An exotic atom with four K⁻ and two μ⁻ around a charge 8

Four K⁻ and two μ⁻, with masses rounded to 14/3 and 1, move in the continuum around a fixed point charge, with Coulomb forces alone: H = Σ (pᵢ²/(2mᵢ) − 8/rᵢ) + Σ 1/rᵢⱼ. The K⁻ are bosons. The μ⁻ are spin-½ fermions. Bound the lowest energy E.

Final and intermediate bounds are rounded outwards (lower ones down, upper ones up). Gaps come from the printed bounds.

1. No repulsion. The 1s orbitals have exponents 112/3 and 8 and energies −448/3 and −32, so E ≥ −4·(448/3) − 2·32 = −1984/3 ≥ −661.4.

2. Pair projections. By Cauchy–Schwarz, 1/rᵢⱼ is at least 1/⟨rᵢⱼ⟩ times the projector on both being in 1s. For 1s exponents a and b, ⟨r⟩ = 3/(2a) + 3/(2b) − (3a² + 7ab + 3b²)/(2(a + b)³). With lengths in units of 1/8:
K⁻K⁻: ⟨r⟩ = 35/(16·(14/3)) ≤ 0.4688, and 8/0.4688 ≥ 17.06
K⁻μ⁻: ⟨r⟩ = 3/(28/3) + 3/2 − (3·(14/3)² + 7·(14/3) + 3·1²)/(2·(17/3)³) ≤ 1.544, and 8/1.544 ≥ 5.18
μ⁻μ⁻: ⟨r⟩ = 35/16 ≤ 2.188, and 8/2.188 ≥ 3.65
Leaving 1s costs at least 112 for K⁻ and 24 for μ⁻. The projectors commute, so it's enough to list the extra energy by how many of each species stay in 1s:
(4, 2): 6·17.06 + 8·5.18 + 3.65 = 147.45
(4, 1): 24 + 6·17.06 + 4·5.18 = 147.08
(4, 0): 2·24 + 6·17.06 = 150.36
(3, 2): 112 + 3·17.06 + 6·5.18 + 3.65 = 197.91
(3, 1): 112 + 24 + 3·17.06 + 3·5.18 = 202.72
In all other cases the excitations alone cost more than the first row. The least is at (4, 1), so E ≥ −1984/3 + 147.08 = −38569/75 ≥ −514.3.

3. A trial state. The orbital e^(−ar) has ⟨p²⟩ = a² and ⟨1/r⟩ = a, and repels e^(−br) by ab(a² + 3ab + b²)/(a + b)³. Use e^(−33r) for K⁻ and e^(−4r) for μ⁻, with opposite spins for the two μ⁻.
K⁻: 33²/(28/3) − 8·33 ≤ −147.3
μ⁻: 4²/2 − 8·4 = −24
K⁻K⁻: ⟨1/r⟩ = 5·33/8 ≤ 20.63
K⁻μ⁻: ⟨1/r⟩ = 33·4·(33² + 3·33·4 + 4²)/37³ ≤ 3.92
μ⁻μ⁻: ⟨1/r⟩ = 5·4/8 = 2.5
E ≤ −4·147.3 − 2·24 + 6·20.63 + 8·3.92 + 2.5 ≤ −479.5.

Result: −514.3 ≤ E ≤ −479.5. The gap is 19.1% of the trial energy's rise above step 1, 181.9. The trial orbitals correspond to charges of about 7.07 for K⁻ and 4.00 for μ⁻. Step 2 is limited by the escape of one μ⁻ from 1s, which saves 0.37 against (4, 2).

Second case. Four K⁻ and two μ⁻, with masses rounded to 14/3 and 1, move in the continuum around a fixed point charge, with Coulomb forces alone: H = Σ (pᵢ²/(2mᵢ) − 30/rᵢ) + Σ 1/rᵢⱼ.

1. No repulsion. The 1s orbitals have exponents 140 and 30 and energies −2100 and −450, so E ≥ −4·2100 − 2·450 = −9300.

2. Pair projections. With lengths in units of 1/30:
K⁻K⁻: ⟨r⟩ = 35/(16·(14/3)) ≤ 0.4688, and 30/0.4688 ≥ 63.99
K⁻μ⁻: ⟨r⟩ = 3/(28/3) + 3/2 − (3·(14/3)² + 7·(14/3) + 3·1²)/(2·(17/3)³) ≤ 1.544, and 30/1.544 ≥ 19.43
μ⁻μ⁻: ⟨r⟩ = 35/16 ≤ 2.188, and 30/2.188 ≥ 13.71
Leaving 1s costs at least 1575 for K⁻ and 337.5 for μ⁻.
(4, 2): 6·63.99 + 8·19.43 + 13.71 = 553.09
(4, 1): 337.5 + 6·63.99 + 4·19.43 = 799.16
(3, 2): 1575 + 3·63.99 + 6·19.43 + 13.71 = 1897.26
In all other cases the excitations alone cost more than the first row. The least is at (4, 2), so E ≥ −9300 + 553.09 ≥ −8747.0.

3. A trial state. Use e^(−135r) for K⁻ and e^(−26r) for μ⁻, with opposite spins for the two μ⁻.
K⁻: 135²/(28/3) − 30·135 ≤ −2097.3
μ⁻: 26²/2 − 30·26 = −442
K⁻K⁻: ⟨1/r⟩ = 5·135/8 ≤ 84.38
K⁻μ⁻: ⟨1/r⟩ = 135·26·(135² + 3·135·26 + 26²)/161³ ≤ 24.76
μ⁻μ⁻: ⟨1/r⟩ = 5·26/8 = 16.25
E ≤ −4·2097.3 − 2·442 + 6·84.38 + 8·24.76 + 16.25 ≤ −8552.5.

Result: −8747.0 ≤ E ≤ −8552.5. The gap is 26.0% of the trial energy's rise above step 1, 747.5. The trial orbitals correspond to charges of about 28.9 for K⁻ and 26.0 for μ⁻.